Moment hierarchy for the spin-1/2 Heisenberg model on the stacked ruby lattice, J = (1, 1, 1)

Spins 1/2 sit on the infinite stacked ruby lattice (identical layers directly above each other). Its 3D cell has six sites (A1 to A6), and A4(0,1,0) is A4 shifted by (0,1,0) cells. Each cell's 18 bonds form three symmetry classes:
class 1, J₁ = 1: A1–A3, A1–A6, A2–A4, A2–A5, A3–A6, A4–A5 (in a layer, making triangles)
class 2, J₂ = 1: A1–A2, A1–A4(0,1,0), A2–A3(−1,0,0), A3–A5(0,1,0), A4–A6(−1,0,0), A5–A6 (in a layer, making hexagons)
class 3, J₃ = 1: A1–A1(0,0,1), A2–A2(0,0,1), A3–A3(0,0,1), A4–A4(0,0,1), A5–A5(0,0,1), A6–A6(0,0,1) (between layers, making chains)
H = Σ J Sᵢ·Sⱼ counts each bond once, with ħ = 1. Bound the ground-state energy per site, e.

Bounds and proved ranges are rounded outwards (lower ends down, upper ends up), and a tiny safety margin can shift even round values. Gaps and percentages come from the printed numbers.

Let c₁, c₂, c₃ be the means of ⟨S·S⟩ over each class. Then e = c₁ + c₂ + c₃. Adding angular momenta shows 2c₁ + 2c₂ + 2c₃ ≥ −2 on a six-arm star (A1, A2, A3, A6, A1(0,0,1), A1(0,0,−1), A4(0,1,0)). Multiplying by 0.5 gives e ≥ −1.0000.

Any state bounds e from above. These repeat a unit along the given cell vectors, perhaps with commuting or disjoint gates on top, so that interval arithmetic can evaluate them on the infinite lattice.
optimized unit | repeated by | e ≤
24 unentangled spins | (1,0,1) (1,−2,0) (0,0,2) | −0.6108
24 spins with 72 commuting gates exp(−iθSᶻSᶻ), one a bond, in local axes | (1,0,1) (1,−2,0) (0,0,2) | −0.7478
one 16-site and one 8-site cluster | (1,0,1) (1,−2,0) (0,0,2) | −0.6977
one 16-site and one 8-site cluster joined by five 4-site and two 2-site gates | (1,0,1) (1,−2,0) (0,0,2) | −0.7409

The matrix ⟨P†Q⟩ over any list of operators is positive semidefinite in every state. A ground state averaged over symmetries keeps its energy, so entries can be equated under translations and 24 point operations, and many vanish or coincide by spin symmetries and time reversal. Optimizing over the remaining entries, or moments, is a semidefinite program, whose dual certificate is verified in interval arithmetic. The list is centred on A1, with 1 included, and reach is the sum of an operator's sites' distances from the centre, in bonds. For example, with A1, A3, A2 as sites 0 to 2, the matrix's real part, summed over components, includes
P \ Q | S₀ | S₁ | S₂ | iS₀×S₁ | iS₀×S₂
S₀ | 3/4 | c₁ | c₂ | −c₁ | −c₂
S₁ | c₁ | 3/4 | ⟨S₁·S₂⟩ | c₁ | 0
S₂ | c₂ | ⟨S₁·S₂⟩ | 3/4 | 0 | c₂
iS₀×S₁ | −c₁ | c₁ | 0 | 3/8 − (1/2)c₁ | (1/2)⟨S₁·S₂⟩
iS₀×S₂ | −c₂ | 0 | c₂ | (1/2)⟨S₁·S₂⟩ | 3/8 − (1/2)c₂

rung | operators added (how many) | moments | e ≥ | relative gap to −0.7478 | uncertified c₁, c₂, c₃ | seconds
1 | Sᵢ to reach 1 (7) | 9 | −1.8751 | 151% | −0.38, −0.75, −0.75 | <0.1
2 | Sᵢ to reach 3 (63) | 90 | −1.8751 | 151% | −0.38, −0.75, −0.75 | <0.1
3 | Sᵢ·Sⱼ on bonds to reach 4 (40) | 190 | −1.2227 | 64% | −0.24, −0.49, −0.49 | <0.1
4 | Sᵢ×Sⱼ on bonds to reach 4 (40) | 376 | −0.8542 | 14% | −0.19, −0.33, −0.33 | 0.3
5 | rank-2 SᵢSⱼ on bonds to reach 4 (40) | 376 | −0.8542 | 14% | −0.19, −0.33, −0.33 | 0.3
6 | products of spins two steps apart to reach 3 (126) | 1157 | −0.8378 | 12% | −0.19, −0.32, −0.33 | 2
7 | three-spin products to reach 2 (60) | 1373 | −0.8341 | 12% | −0.18, −0.33, −0.33 | 3
8 | Sᵢ to reach 4 (129); Sᵢ×Sⱼ on bonds to reach 6 (122); three-spin products to reach 3 (172) | 4243 | −0.8229 | 10% | −0.17, −0.32, −0.33 | 35
Rank 2 is the symmetric traceless part of the tensor product, and pairs two steps apart get all three products. Three-spin products live on connected triples, as Sᵢ(Sⱼ·Sₖ) and Sᵢ·(Sⱼ×Sₖ). The levels of a three-arm star require c₂ + 2c₃ ≥ −1.25, but rungs 1, 2 and 3 have −2.25, −2.25 and −1.47. Rung 4 has −0.99.

Starting from rung 7's −0.8341, each group of operators is either dropped or extended by one shell, and the extensions' gains were used to choose rung 8:
operators | e ≥ if dropped | next reach (how many) | moments | e ≥ if extended
Sᵢ | −0.8590 | 4 (129) | 2253 | −0.8316
Sᵢ·Sⱼ on bonds | −0.8350 | 5 (110) | 1928 | −0.8340
Sᵢ×Sⱼ on bonds | −0.8512 | 5 (110) | 2470 | −0.8294
rank-2 SᵢSⱼ on bonds | −0.8341 | 5 (110) | 3025 | −0.8341
products of spins two steps apart | −0.8492 | not run | – | –
three-spin products | −0.8378 | 3 (172) | 1840 | −0.8304
Dropping Sᵢ costs most, 0.0249 or 29% of that rung's gap. Of the extensions that were run, that of Sᵢ×Sⱼ on bonds gains most, 0.0047 or 5.4% of that rung's gap. Adding Sᵢ·Sⱼ on bonds gained 0.6524 at first, but only 0.0009 of that is lost by dropping them now.

Rung 8 raises the −1.0000 worked out above to −0.8229, with a separate certificate that isn't printed. So −0.8229 ≤ e ≤ −0.7478, which is 0.1370 to 0.2121 below the unentangled state's −0.6108. Diagonalizing 18 sites with periods (1,0,1) (1,−1,−1) (0,0,3) gives an uncertified −0.7223, which the upper bound rules out for the infinite lattice. Minimizing and maximizing a mean under rung 7 and e ≤ −0.7478 bounds it too.
symmetry-averaged mean | rung 8, uncertified | best trial state | proved range
c₁ | −0.172 | −0.142 | −0.244 to −0.043
c₂ | −0.324 | −0.297 | −0.436 to −0.148
c₃ | −0.327 | −0.308 | −0.438 to −0.153
S·S on A1–A3(0,0,1) (2 steps) | 0.112 | not run | 0.006 to 0.147
S·S on A1–A5 (2 steps) | 0.116 | not run | −0.034 to 0.220
S·S on A1–A5(0,0,1) (3 steps) | −0.111 | not run | −0.280 to 0.074
S·S on A1–A3(0,0,2) (3 steps) | −0.099 | not run | not run
S·S on A1–A5(0,0,2) (4 steps) | 0.099 | not run | not run

At other values of the spin S, rung 7 and a state with commuting gates, its repeating unit and angles chosen afresh for each row, give these bounds, beside the rung's uncertified means, all divided by S²:
S | e/S² ≥ | e/S² ≤ | relative gap | c₁ | c₂ | c₃ | S·S on A1–A3(0,0,1)
1 | −2.9003 | −2.7082 | 7.1% | −0.60 | −1.15 | −1.15 | 0.48
3/2 | −2.7613 | −2.6178 | 5.5% | −0.57 | −1.10 | −1.10 | 0.49
2 | −2.6937 | −2.5734 | 4.7% | −0.55 | −1.07 | −1.07 | 0.49
5/2 | −2.6537 | −2.5470 | 4.2% | −0.54 | −1.06 | −1.06 | 0.49
3 | −2.6274 | −2.5295 | 3.9% | −0.53 | −1.05 | −1.05 | 0.49